An electron in a hard sphere with a magnetic field

In atomic units and without spin, H = ½(p + A)², with A = 2(−y, x, 0), in the continuum ball r < 1, with ψ = 0 at its wall. Enclose E, the lowest level with L_z = 0 and odd parity in z. Levels are counted within that sector.

Bounds are rounded outwards (lower ones and floors down, upper ones up). Gaps come from the printed numbers.

Split off U = 2(x² + y²), which is at least 0 in the ball. The rest, including 2L_z, separates, and local energies bound its first levels:
level | orbital | at least
1 | 2p | 10.09
2 | 4f | 24.41
3 | 3p | 29.83

Try f = r(1 − r)Y(1, 0), where Y(ℓ, m) are normalized spherical harmonics with Condon–Shortley signs.
  (x² + y²)Y(1, 0) = r²[(2/5)Y(1, 0) − (2√21/35)Y(3, 0)], and ⟨r²⟩ = 5/12.
With ⟨½p²⟩ = 21/2, E ≤ 10.5 + 1/3 ≤ 10.84, and the variance is 30.83. Temple's bound E ≥ ⟨H⟩ − variance/(ρ − ⟨H⟩) needs a floor ρ under level 2 but above ⟨H⟩, and 24.41 is one.

With ρ = 24.41 as the floor for level 2, the single function f gives about 10.833 − 30.83/13.58, so E ≥ 8.5. Two orthogonal functions, each normalized, do better:
function | row of H | row of H² | coefficient
r(1 − r)Y(1, 0) | 10.833, 2.866 | 148.194, 226.332 | 5
r(1 − r)(r − 5/8)Y(1, 0) | 2.866, 33.016 | 226.332, 1621.824 | −1
That mixture has ⟨H⟩ ≈ 275.181/26 ≈ 10.584, ⟨H²⟩ ≈ 3063.354/26 ≈ 117.821 and variance 5.80, so 10.16 ≤ E ≤ 10.59.

Lehmann's lower bound is Temple's for the best mixture. Here it and Ritz's upper bound use polynomials in r, x, y and z that vanish at the wall, and Δ ≈ 14.5 is the distance to level 2.
degree | functions | Lehmann from 24.41 | Ritz | gap/Δ | seconds, given the matrices
2 | 1 | 8.5 | 10.9 | 0.17 | 0.003
3 | 2 | 10.19 | 10.47 | 0.019 | 0.003
4 | 4 | 10.373 | 10.395 | 0.0015 | 0.003
5 | 6 | 10.3894 | 10.3910 | 1.1e-4 | 0.003
6 | 9 | 10.39069 | 10.39080 | 7.6e-6 | 0.003
8 | 16 | 10.39078809 | 10.39078823 | 9.7e-9 | 0.003

The best function has ⟨x² + y²⟩ ≈ 0.146 (f has 0.167), and its largest weights are 0.99978 on Y(1, 0) and 2.2e-4 on Y(3, 0) (uncertified).

Scaling the applied field:
factor | steps in s | level 2's floor before | after | lower | upper
0.1 | 0 | 24.41 | 24.41 | 10.0983 | 10.0984
0.3 | 0 | 24.41 | 24.41 | 10.1223 | 10.1224
0.7 | 0 | 24.41 | 24.41 | 10.2411 | 10.2412
1 | 0 | 24.41 | 24.41 | 10.3907 | 10.3908
1.3 | 0 | 24.41 | 24.41 | 10.5898 | 10.5899